Weighted cluster bounds for the spinless t–V model on the staggered dimer ladder at n = 3/8

Spinless fermions move on an infinite one-dimensional lattice with sites A, B, C and D in each cell. Each cell's bonds, with the far end's cell offset in brackets, are of three types:
  α (strong legs): A–B, D–C(1), with t = 1, V = −1
  β (weak legs): C–D, B–A(1), with t = 0.7, V = −0.7
  γ (rungs): A–C, B–D, with t = 1, V = −1
Each site has three bonds.

  H = Σ_bonds [−t T_ij + V n_i n_j],

with T_ij = c†_i c_j + h.c. and n_i = c†_i c_i. There are n = 3/8 fermions per site, or 3/2 per cell, and e is the ground-state energy per site. How well do clusters of 2 to 14 sites bound e from below?

Bounds are rounded outwards (lower ones down, upper ones up), and levels are rounded down unless marked “about”. Unless stated otherwise, gaps and percentages come from the printed numbers.

Single bonds. Sharing each site's terms equally among its bonds writes H − μ Σ n_i, with μ = −2.2, as a sum of two-site operators h.
  α, 2 per cell: h = −T_12 − n_1 n_2 + (11/15)(n_1 + n_2). With N = 0 to 2 fermions the lowest levels are 0, −4/15 and 7/15.
  β, 2 per cell: h = −0.7 T_12 − 0.7 n_1 n_2 + (11/15)(n_1 + n_2). The levels are 0, 1/30 and 23/30.
  γ, 2 per cell: the same h as α.
A cell has ⟨Σ n_i⟩ = 1.5, so e ≥ [2 × (−0.2667) + 2 × (0) + 2 × (−0.2667) − 2.2 × 1.5]/4 = −1.0917.

Upper bounds come from trial states. Uncorrelated sites, filled at random, have energy −243/1280. A Hartree–Fock state with about equal densities on all sites gives e ≤ −0.73119. Matrix-product states of bond dimension 16, 40 and 100 give e ≤ −0.74465, −0.74709 and −0.74752. A gap is the distance from a lower bound to −0.74752, relative to the energy −243/1280 + 0.74752 ≈ 0.55768 gained over the uncorrelated sites.

Anderson's clusters. Averaging a ground state over the lattice's symmetries keeps its energy and gives equivalent terms equal means. All sites are equivalent. So if a cluster operator h has the same total coefficient, for each type of term, as one cell of H − μ Σ n_i, then 4e − 1.5μ = ⟨h⟩, which is at least the lowest level λ of h over all sectors of particle number. Each bound has its own best μ, and a cluster's means refer to a mixture of the lowest states of h with the right density. Several clusters (I, II, …) may share h, and then their λ add. In equal sharing, each of them counts once for every symmetric copy that it has per cell. The table gives the lower bound on e when each total is shared equally, and when the shares are optimized. Sites are named by position, so B1 is site B of cell 1.
row | sites | shape | bonds | largest sector | equal weights | optimized | gap | seconds
(a) | A0 B0 C0; A0 C0 D0 | path; path | 1α 1γ; 1β 1γ | 3 | −1.03688 | −0.96602 | 39% | <0.1
(b) | A0 B0 C0 D0 | 4-ring | 1α 1β 2γ | 6 | −0.85201 | −0.84584 | 18% | <0.1
(c) | A0 B0 D0 A1 | star | 1α 1β 1γ | 6 | −0.93332 | −0.86438 | 21% | <0.1
(d) | A0 B0 C0 D0 C1 | 4-ring, one dangling site | 2α 1β 2γ | 10 | −0.85091 | −0.80639 | 11% | <0.1
(e) | A0 B0 C0 D0 A1 C1 | two 4-rings | 2α 2β 3γ | 20 | −0.80841 | −0.78320 | 6.4% | <0.1
(f) | A0 B0 C0 D0 A1 B1 C1 | two 4-rings, one dangling site | 3α 2β 3γ | 35 | −0.82038 | −0.77843 | 5.5% | 0.2
(g) | A0 B0 C0 D0 A1 B1 C1 D1 | three 4-rings | 3α 3β 4γ | 70 | −0.80528 | −0.76901 | 3.9% | 0.2
(h) | A0 B0 C0 D0 A1 B1 C1 D1 C2 | three 4-rings, one dangling site | 4α 3β 4γ | 126 | −0.80664 | −0.76639 | 3.4% | 0.5
(i) | A0 B0 C0 D0 A1 B1 C1 D1 A2 C2 | four 4-rings | 4α 4β 5γ | 252 | −0.79720 | −0.76414 | 3.0% | 0.6
(j) | A0 B0 C0 D0 A1 B1 C1 D1 A2 B2 C2 D2 | five 4-rings | 5α 5β 6γ | 924 | −0.78557 | −0.75810 | 1.9% | 1
(k) | A0 B0 C0 D0 A1 B1 C1 D1 A2 B2 C2 D2 A3 C3 | six 4-rings | 6α 6β 7γ | 3432 | −0.78194 | −0.75641 | 1.6% | 7
With equal weights (f) and (h) each lose to some smaller cluster. Optimized, (f) with 7 sites beats every equal-weight row.

Number the sites as listed, from 1. Row (a) has bonds α 12, γ 13 in I and β 23, γ 12 in II. Its optimized weights, at μ = −1.56, round to
  h on I = −2 T_12 − 1.18 T_13 − 2 n_1 n_2 − 1.18 n_1 n_3 + 2.16 n_1 + 1.14 n_2 + 0.37 n_3.
  h on II = −1.4 T_23 − 0.82 T_12 − 1.4 n_2 n_3 − 0.82 n_1 n_2 + 0.26 n_1 + 1.51 n_2 + 0.8 n_3.
With 0, 1, 2, … fermions the lowest levels are about 0.00, −0.899, −0.900, 0.49 on I; 0.00, −0.625, −0.624, 0.35 on II. The proved minima give e ≥ [−0.90034 − 0.62508 − 1.56 × 1.5]/4 ≥ −0.96636. A separate certificate, not shown, has less rounded coefficients, and its own minima over all particle numbers give −0.96602.

Row (d) has bonds α 12 45, β 34, γ 13 24. Its optimized weights, at μ = −1.44, round to
  h = −0.76 T_12 − 1.24 T_45 − 1.4 T_34 − 0.72 T_13 − 1.28 T_24 − 0.34 n_1 n_2 − 1.66 n_4 n_5 − 1.4 n_3 n_4 − 0.54 n_1 n_3 − 1.46 n_2 n_4 + 0.55 n_1 + 0.89 n_2 + 0.91 n_3 + 2.5 n_4 + 0.91 n_5.
The levels are about 0.00, −1.066, −1.065, −1.065, −0.85, 0.36. The proved minimum gives e ≥ [−1.06616 − 1.44 × 1.5]/4 = −0.80654. A separate certificate with less rounded coefficients gives −0.80639.

Row (e) has bonds α 12 46, β 25 34, γ 13 24 56. Its optimized weights, at μ = −1.58, round to
  h = −2(T_12 + T_46)/2 − 1.4(T_25 + T_34)/2 − 0.78(T_13 + T_56)/2 − 1.22 T_24 − 2(n_1 n_2 + n_4 n_6)/2 − 1.4(n_2 n_5 + n_3 n_4)/2 − 0.17(n_1 n_3 + n_5 n_6)/2 − 1.83 n_2 n_4 + 1.47(n_1 + n_6)/2 + 3.87(n_2 + n_4)/2 + 0.98(n_3 + n_5)/2.
The levels are about 0.00, −0.759, −0.762, −0.765, −0.48, −0.16, 0.92. The proved minimum gives e ≥ [−0.76494 − 1.58 × 1.5]/4 ≥ −0.78374. A separate certificate with less rounded coefficients gives −0.78320.

Row (h) has bonds α 12 47 56 89, β 25 34 78, γ 13 24 57 68. In its certificate, at μ = −1.5, h is the sum over rows of the coefficient times the average of the operators.
operators | equal share | mean at equal shares (uncertified) | optimized coefficient, rounded
T_ij on α bonds, total −2:
  T_12 | 1/4 | 0.51 | −0.42
  T_47 | 1/4 | 0.50 | −0.85
  T_56 | 1/4 | 0.46 | −0.53
  T_89 | 1/4 | 0.47 | −0.2
T_ij on β bonds, total −1.4:
  T_25 | 1/3 | 0.45 | −0.62
  T_34 | 1/3 | 0.45 | −0.3
  T_78 | 1/3 | 0.39 | −0.48
T_ij on γ bonds, total −2:
  T_13 | 1/4 | 0.47 | −0.17
  T_24 | 1/4 | 0.42 | −0.7
  T_57 | 1/4 | 0.41 | −0.8
  T_68 | 1/4 | 0.55 | −0.33
n_i n_j on α bonds, total −2:
  n_1 n_2 | 1/4 | 0.09 | −0.37
  n_4 n_7 | 1/4 | 0.18 | −0.83
  n_5 n_6 | 1/4 | 0.15 | −0.5
  n_8 n_9 | 1/4 | 0.01 | −0.3
n_i n_j on β bonds, total −1.4:
  n_2 n_5 | 1/3 | 0.17 | −0.63
  n_3 n_4 | 1/3 | 0.09 | −0.29
  n_7 n_8 | 1/3 | 0.24 | −0.48
n_i n_j on γ bonds, total −2:
  n_1 n_3 | 1/4 | 0.05 | −0.09
  n_2 n_4 | 1/4 | 0.16 | −0.72
  n_5 n_7 | 1/4 | 0.25 | −0.86
  n_6 n_8 | 1/4 | 0.11 | −0.33
n_i, total 6:
  n_1 | 1/9 | 0.31 | 0.31
  n_2 | 1/9 | 0.42 | 0.94
  n_3 | 1/9 | 0.28 | 0.19
  n_4 | 1/9 | 0.43 | 1.06
  n_5 | 1/9 | 0.47 | 1.07
  n_6 | 1/9 | 0.35 | 0.48
  n_7 | 1/9 | 0.51 | 1.22
  n_8 | 1/9 | 0.47 | 0.59
  n_9 | 1/9 | 0.13 | 0.14
The levels are about 0.00, −0.66, −0.814, −0.817, −0.816, −0.800, −0.67, −0.52, −0.25, 0.60. The proved minimum gives e ≥ [−0.81674 − 1.5 × 1.5]/4 ≥ −0.76669. A separate certificate with less rounded coefficients gives −0.76639. Equal weights let ⟨n_7⟩ exceed ⟨n_9⟩ by 0.38, and the optimum brings both to about 0.38.

Reweighting (h) gains 0.04025, or 68% of its gap at equal weights. By the unrounded bounds of separate runs, reweighting only n_i gives 67% of that gain, only n_i n_j gives 55% and only T_ij gives 6%. Reweighting all but n_i gives 61%, all but n_i n_j gives 93% and all but T_ij gives 78%.

The gap 0.01887 of (h) splits among the terms of H by the difference of their uncertified means:
term | coefficient per site | mean in the bound | in the best trial state | part of the gap
T_ij on α bonds | −0.5 | 0.5144 | 0.4890 | 0.0127
T_ij on β bonds | −0.35 | 0.4234 | 0.3723 | 0.0179
T_ij on γ bonds | −0.5 | 0.4242 | 0.4380 | −0.0069
n_i n_j on α bonds | −0.5 | 0.0933 | 0.1015 | −0.0041
n_i n_j on β bonds | −0.35 | 0.1179 | 0.1265 | −0.0030
n_i n_j on γ bonds | −0.5 | 0.1220 | 0.1174 | 0.0023

Result: −0.75641 ≤ e ≤ −0.74752, a gap of 1.6%. The lower bound comes from row (k), by a separate certificate that is not shown. The best mean-field energy found, −0.73119, is too high by 0.01633 to 0.02522.